The 3dδ level of BHe⁶⁺ at R = 2 bohr

An electron in ℝ³ has H = −½Δ − 5/r_A − 2/r_B in atomic units, with A and B fixed 2 apart. In ξ = (r_A+r_B)/2 and η = (r_B−r_A)/2, 3dδ has axial angular momentum m = 2, no node in ξ and no node in η. We enclose the 3dδ eigenvalue E.

Bounds are rounded outwards (lower ones down, upper ones up). Gaps and percentages come from the printed numbers, unless stated otherwise.

At R = 0 the level is the 3d state of charge 7, at −49/18. At large R, 3dδ becomes A's n = 3 parabolic state with n₁ = 0, n₂ = 0, at −25/18.

With E = −(1/2)p², 2r_Ar_B(H−E) splits into
X = −∂(ξ²−1)∂ + 4/(ξ²−1) + p²(ξ²−1) − 14ξ on ξ > 1 and Y = −∂(1−η²)∂ + 4/(1−η²) + p²(1−η²) − 6η on |η| < 1.
Let α be X's lowest eigenvalue, and β Y's lowest. Both grow with p, and they cancel at the p of 3dδ. So any p and λ with α ≥ λ ≥ −β prove E ≥ −(1/2)p², and the reverse inequalities prove the reverse.

For a lower bound take p = 2.1 and λ = −8.64, and put ν = 14/2p = 10/3 and x = 4.2(ξ−1). Expand in Laguerre functions, f = x e^(−x/2) Σ cₖLₖ⁽²⁾(x), whose squared norms go as the binomials C(k+2,2). X is the diagonal 8.4(k+3/2) − ν(ν−1) − 14, plus D†D with D = x d/dx + x/2 − 7/3, minus 8.4/(x+8.4). D†D is a sum of squares that link neighbouring k. The last term is −1 plus more squares, since f²x/(x+8.4) is the minimum of (f−d)² + xd²/8.4 over a second series d with coefficients dₖ. Dropping the squares that reach k ≥ 2 can only lower X + 8.64. It leaves a diagonal tail ≥ 15.2 and this form, exact in the proof and rounded here:
−1.538c₀² + 20.59c₁² + (1.333c₀ + 3c₁)² + (c₀ − d₀)² + 3(c₁ − d₁)² + 0.3571(d₀ − d₁)².
Gaussian elimination, here and below on the exact form, gives the pivots 1.36 (d₀), 0.503 (c₀), 3.13 (d₁), 0.524 (c₁). Each negative one counts an eigenvalue under λ, and with no negative pivot, α ≥ −8.64.

On series Σ (2l+1)uₗPₗ⁽²⁾(η) of associated Legendre functions, Y − 8.64 has the form Σ C(l+2,4)[(2l+1)(l²+l−14.64)uₗ² + 6(l+3)(uₗ−uₗ₊₁)² + 4.41(l+3)(l+4)(uₗ−uₗ₊₂)²/(2l+3)]. Dropping the squares that reach l ≥ 6 leaves a tail ≥ 27.36 and this symmetric 4×4 band matrix:
l | diagonal | to l+1 | to l+2 | pivot
2 | 5.7 | −30 | −18.9 | 5.70
3 | 220.5 | −180 | −102.9 | 62.6
4 | 1553 | −630 | – | 242
5 | 6647 | – | – | 1579
With no negative pivot, β ≥ 8.64 and E ≥ −(1/2)(2.1)² ≥ −2.205.

For an upper bound keep every square, but set the coefficients with k ≥ 2 or l ≥ 6 to zero, which can only raise α and β. At p = 2.09, λ = −8.7 and ν = 700/209, X + 8.7 gives
−1.628c₀² + 20.19c₁² + (1.349c₀ + 3c₁)² + 3(0.3493c₁)² + (c₀ − d₀)² + 3(c₁ − d₁)² + 0.3589(d₀ − d₁)² + 1.435d₁²,
which is about −1.7 at (d₀, c₀, d₁, c₁) = (5, 7, 0, −1), so α < −8.7. Y − 8.7 gives Σ C(l+2,4)[(2l+1)(l²+l−14.7)uₗ² + 6(l+3)(uₗ−uₗ₊₁)² + 4.3681(l+3)(l+4)(uₗ−uₗ₊₂)²/(2l+3)], which is about −14 at (u₂, u₃, u₄, u₅) = (37, 6, 1, 0). So β < 8.7 and E < −2.184.

Keeping N Laguerre and L Legendre terms, and tuning p, gives these bounds on E. The spreads are the distances between the two bounds on α, and on β, at the true p.
N | L | α spread | β spread | lower | upper | gap/(−E) | time
0 | 0 | – | – | −4.54 | none | – | 7 ms
2 | 2 | 0.006 | 5 | −3.18 | −2.16 | 46% | 9 ms
2 | 4 | 0.006 | 0.06 | −2.2024 | −2.1934 | 0.41% | 10 ms
3 | 6 | 4×10⁻⁵ | 8×10⁻⁵ | −2.193882 | −2.193865 | 0.00077% | 7 ms
4 | 8 | 9×10⁻⁷ | 3×10⁻⁸ | −2.19386760 | −2.19386746 | 6.4×10⁻⁶% | 7 ms
The first row, with no squares, solves 6p + 7/p − 49/p² = 15. With long cuts but one whole group of squares omitted, the bound is −2.96 without 6(1−η) (35% too low), −2.91 without p²(1−η²) (33% too low), −2.36 without D†D (7.6% too low) and −2.234 without the differences of the dₖ (1.8% too low).

Uncertified, the eigenfunctions of X and Y for 3dδ have ⟨ξ⟩ = 1.912, ⟨ξ²⟩ = 3.907, ⟨η⟩ = 0.315 and ⟨η²⟩ = 0.219. So ⟨1/r_A⟩ = (1.912 + 0.315)/(3.907 − 0.219) = 0.604, ⟨1/r_B⟩ = (1.912 − 0.315)/(3.907 − 0.219) = 0.433. Their unrounded values give ⟨−½Δ⟩ = 1.69 and, by the virial theorem, dE/dR = 0.25.

Changing the number of η nodes from 0, cuts that reach a gap of 0.01% before rounding give:
level | ξ, η nodes | p | N | L | E
3dδ | 0, 0 | 2.1 | 3 | 6 | [−2.1939, −2.1938]
4fδ | 0, 1 | 1.7 | 3 | 6 | [−1.4885, −1.4884]
5gδ | 0, 2 | 1.4 | 4 | 7 | [−0.99378, −0.99377]
6hδ | 0, 3 | 1.2 | 5 | 7 | [−0.68882, −0.68879]
7iδ | 0, 4 | 1.0 | 6 | 8 | [−0.50382, −0.50381]